An exotic atom with one τ⁻, three K⁻ and two μ⁻ around a charge 8

One τ⁻, three K⁻ and two μ⁻, with masses rounded to 17, 14/3 and 1, move in the continuum around a fixed point charge, with Coulomb forces alone: H = Σ (pᵢ²/(2mᵢ) − 8/rᵢ) + Σ 1/rᵢⱼ. The K⁻ are bosons. The μ⁻ are spin-½ fermions. Bound the lowest energy E.

Final and intermediate bounds are rounded outwards (lower ones down, upper ones up). Gaps come from the printed bounds.

1. No repulsion. The 1s orbitals have exponents 136, 112/3 and 8 and energies −544, −448/3 and −32, so E ≥ −544 − 3·(448/3) − 2·32 = −1056.

2. Pair projections. By Cauchy–Schwarz, 1/rᵢⱼ is at least 1/⟨rᵢⱼ⟩ times the projector on both being in 1s. For 1s exponents a and b, ⟨r⟩ = 3/(2a) + 3/(2b) − (3a² + 7ab + 3b²)/(2(a + b)³). With lengths in units of 1/8:
τ⁻K⁻: ⟨r⟩ = 3/34 + 3/(28/3) − (3·17² + 7·17·(14/3) + 3·(14/3)²)/(2·(65/3)³) ≤ 0.3366, and 8/0.3366 ≥ 23.76
τ⁻μ⁻: ⟨r⟩ = 3/34 + 3/2 − (3·17² + 7·17 + 3·1²)/(2·18³) ≤ 1.504, and 8/1.504 ≥ 5.31
K⁻K⁻: ⟨r⟩ = 35/(16·(14/3)) ≤ 0.4688, and 8/0.4688 ≥ 17.06
K⁻μ⁻: ⟨r⟩ = 3/(28/3) + 3/2 − (3·(14/3)² + 7·(14/3) + 3·1²)/(2·(17/3)³) ≤ 1.544, and 8/1.544 ≥ 5.18
μ⁻μ⁻: ⟨r⟩ = 35/16 ≤ 2.188, and 8/2.188 ≥ 3.65
Leaving 1s costs at least 408 for τ⁻, 112 for K⁻ and 24 for μ⁻. The projectors commute, so it's enough to list the extra energy by how many of each species stay in 1s:
(1, 3, 2): 3·23.76 + 2·5.31 + 3·17.06 + 6·5.18 + 3.65 = 167.81
(1, 3, 1): 24 + 3·23.76 + 5.31 + 3·17.06 + 3·5.18 = 167.31
(1, 3, 0): 2·24 + 3·23.76 + 3·17.06 = 170.46
(1, 2, 2): 112 + 2·23.76 + 2·5.31 + 17.06 + 4·5.18 + 3.65 = 211.57
(1, 2, 1): 112 + 24 + 2·23.76 + 5.31 + 17.06 + 2·5.18 = 216.25
(1, 2, 0): 112 + 2·24 + 2·23.76 + 17.06 = 224.58
(0, 3, 2): 408 + 3·17.06 + 6·5.18 + 3.65 = 493.91
In all other cases the excitations alone cost more than the first row. The least is at (1, 3, 1), so E ≥ −1056 + 167.31 ≥ −888.7.

3. A trial state. The orbital e^(−ar) has ⟨p²⟩ = a² and ⟨1/r⟩ = a, and repels e^(−br) by ab(a² + 3ab + b²)/(a + b)³. Use e^(−135r) for τ⁻, e^(−30r) for K⁻ and e^(−4r) for μ⁻, with opposite spins for the two μ⁻.
τ⁻: 135²/34 − 8·135 ≤ −543.9
K⁻: 30²/(28/3) − 8·30 ≤ −143.5
μ⁻: 4²/2 − 8·4 = −24
τ⁻K⁻: ⟨1/r⟩ = 135·30·(135² + 3·135·30 + 30²)/165³ ≤ 28.20
τ⁻μ⁻: ⟨1/r⟩ = 135·4·(135² + 3·135·4 + 4²)/139³ ≤ 4.00
K⁻K⁻: ⟨1/r⟩ = 5·30/8 = 18.75
K⁻μ⁻: ⟨1/r⟩ = 30·4·(30² + 3·30·4 + 4²)/34³ ≤ 3.90
μ⁻μ⁻: ⟨1/r⟩ = 5·4/8 = 2.5
E ≤ −543.9 − 3·143.5 − 2·24 + 3·28.20 + 2·4.00 + 3·18.75 + 6·3.90 + 2.5 ≤ −847.6.

Result: −888.7 ≤ E ≤ −847.6. The gap is 19.7% of the trial energy's rise above step 1, 208.4. The trial orbitals correspond to charges of about 7.94 for τ⁻, 6.43 for K⁻ and 4.00 for μ⁻. Step 2 is limited by the escape of one μ⁻ from 1s, which saves 0.5 against (1, 3, 2).

Second case. One τ⁻, three K⁻ and two μ⁻, with masses rounded to 17, 14/3 and 1, move in the continuum around a fixed point charge, with Coulomb forces alone: H = Σ (pᵢ²/(2mᵢ) − 10/rᵢ) + Σ 1/rᵢⱼ.

1. No repulsion. The 1s orbitals have exponents 170, 140/3 and 10 and energies −850, −700/3 and −50, so E ≥ −850 − 3·(700/3) − 2·50 = −1650.

2. Pair projections. With lengths in units of 1/10:
τ⁻K⁻: ⟨r⟩ = 3/34 + 3/(28/3) − (3·17² + 7·17·(14/3) + 3·(14/3)²)/(2·(65/3)³) ≤ 0.3366, and 10/0.3366 ≥ 29.70
τ⁻μ⁻: ⟨r⟩ = 3/34 + 3/2 − (3·17² + 7·17 + 3·1²)/(2·18³) ≤ 1.504, and 10/1.504 ≥ 6.64
K⁻K⁻: ⟨r⟩ = 35/(16·(14/3)) ≤ 0.4688, and 10/0.4688 ≥ 21.33
K⁻μ⁻: ⟨r⟩ = 3/(28/3) + 3/2 − (3·(14/3)² + 7·(14/3) + 3·1²)/(2·(17/3)³) ≤ 1.544, and 10/1.544 ≥ 6.47
μ⁻μ⁻: ⟨r⟩ = 35/16 ≤ 2.188, and 10/2.188 ≥ 4.57
Leaving 1s costs at least 637.5 for τ⁻, 175 for K⁻ and 37.5 for μ⁻.
(1, 3, 2): 3·29.70 + 2·6.64 + 3·21.33 + 6·6.47 + 4.57 = 209.76
(1, 3, 1): 37.5 + 3·29.70 + 6.64 + 3·21.33 + 3·6.47 = 216.64
(1, 3, 0): 2·37.5 + 3·29.70 + 3·21.33 = 228.09
(1, 2, 2): 175 + 2·29.70 + 2·6.64 + 21.33 + 4·6.47 + 4.57 = 299.46
(0, 3, 2): 637.5 + 3·21.33 + 6·6.47 + 4.57 = 744.88
In all other cases the excitations alone cost more than the first row. The least is at (1, 3, 2), so E ≥ −1650 + 209.76 ≥ −1440.3.

3. A trial state. Use e^(−170r) for τ⁻, e^(−40r) for K⁻ and e^(−6r) for μ⁻, with opposite spins for the two μ⁻.
τ⁻: 170²/34 − 10·170 = −850
K⁻: 40²/(28/3) − 10·40 ≤ −228.5
μ⁻: 6²/2 − 10·6 = −42
τ⁻K⁻: ⟨1/r⟩ = 170·40·(170² + 3·170·40 + 40²)/210³ ≤ 37.38
τ⁻μ⁻: ⟨1/r⟩ = 170·6·(170² + 3·170·6 + 6²)/176³ ≤ 5.99
K⁻K⁻: ⟨1/r⟩ = 5·40/8 = 25
K⁻μ⁻: ⟨1/r⟩ = 40·6·(40² + 3·40·6 + 6²)/46³ ≤ 5.81
μ⁻μ⁻: ⟨1/r⟩ = 5·6/8 = 3.75
E ≤ −850 − 3·228.5 − 2·42 + 3·37.38 + 2·5.99 + 3·25 + 6·5.81 + 3.75 ≤ −1381.7.

Result: −1440.3 ≤ E ≤ −1381.7. The gap is 21.8% of the trial energy's rise above step 1, 268.3. The trial orbitals correspond to charges of about 10.0 for τ⁻, 8.57 for K⁻ and 6.00 for μ⁻.

Third case. One τ⁻, three K⁻ and two μ⁻, with masses rounded to 17, 14/3 and 1, move in the continuum around a fixed point charge, with Coulomb forces alone: H = Σ (pᵢ²/(2mᵢ) − 20/rᵢ) + Σ 1/rᵢⱼ.

1. No repulsion. The 1s orbitals have exponents 340, 280/3 and 20 and energies −3400, −2800/3 and −200, so E ≥ −3400 − 3·(2800/3) − 2·200 = −6600.

2. Pair projections. With lengths in units of 1/20:
τ⁻K⁻: ⟨r⟩ = 3/34 + 3/(28/3) − (3·17² + 7·17·(14/3) + 3·(14/3)²)/(2·(65/3)³) ≤ 0.3366, and 20/0.3366 ≥ 59.41
τ⁻μ⁻: ⟨r⟩ = 3/34 + 3/2 − (3·17² + 7·17 + 3·1²)/(2·18³) ≤ 1.504, and 20/1.504 ≥ 13.29
K⁻K⁻: ⟨r⟩ = 35/(16·(14/3)) ≤ 0.4688, and 20/0.4688 ≥ 42.66
K⁻μ⁻: ⟨r⟩ = 3/(28/3) + 3/2 − (3·(14/3)² + 7·(14/3) + 3·1²)/(2·(17/3)³) ≤ 1.544, and 20/1.544 ≥ 12.95
μ⁻μ⁻: ⟨r⟩ = 35/16 ≤ 2.188, and 20/2.188 ≥ 9.14
Leaving 1s costs at least 2550 for τ⁻, 700 for K⁻ and 150 for μ⁻.
(1, 3, 2): 3·59.41 + 2·13.29 + 3·42.66 + 6·12.95 + 9.14 = 419.63
(1, 3, 1): 150 + 3·59.41 + 13.29 + 3·42.66 + 3·12.95 = 508.35
(1, 3, 0): 2·150 + 3·59.41 + 3·42.66 = 606.21
(1, 2, 2): 700 + 2·59.41 + 2·13.29 + 42.66 + 4·12.95 + 9.14 = 949
(0, 3, 2): 2550 + 3·42.66 + 6·12.95 + 9.14 = 2764.82
In all other cases the excitations alone cost more than the first row. The least is at (1, 3, 2), so E ≥ −6600 + 419.63 ≥ −6180.4.

3. A trial state. Use e^(−340r) for τ⁻, e^(−86r) for K⁻ and e^(−16r) for μ⁻, with opposite spins for the two μ⁻.
τ⁻: 340²/34 − 20·340 = −3400
K⁻: 86²/(28/3) − 20·86 ≤ −927.5
μ⁻: 16²/2 − 20·16 = −192
τ⁻K⁻: ⟨1/r⟩ = 340·86·(340² + 3·340·86 + 86²)/426³ ≤ 79.70
τ⁻μ⁻: ⟨1/r⟩ = 340·16·(340² + 3·340·16 + 16²)/356³ ≤ 15.94
K⁻K⁻: ⟨1/r⟩ = 5·86/8 = 53.75
K⁻μ⁻: ⟨1/r⟩ = 86·16·(86² + 3·86·16 + 16²)/102³ ≤ 15.28
μ⁻μ⁻: ⟨1/r⟩ = 5·16/8 = 10
E ≤ −3400 − 3·927.5 − 2·192 + 3·79.70 + 2·15.94 + 3·53.75 + 6·15.28 + 10 ≤ −6032.5.

Result: −6180.4 ≤ E ≤ −6032.5. The gap is 26.1% of the trial energy's rise above step 1, 567.5. The trial orbitals correspond to charges of about 20.0 for τ⁻, 18.4 for K⁻ and 16.0 for μ⁻.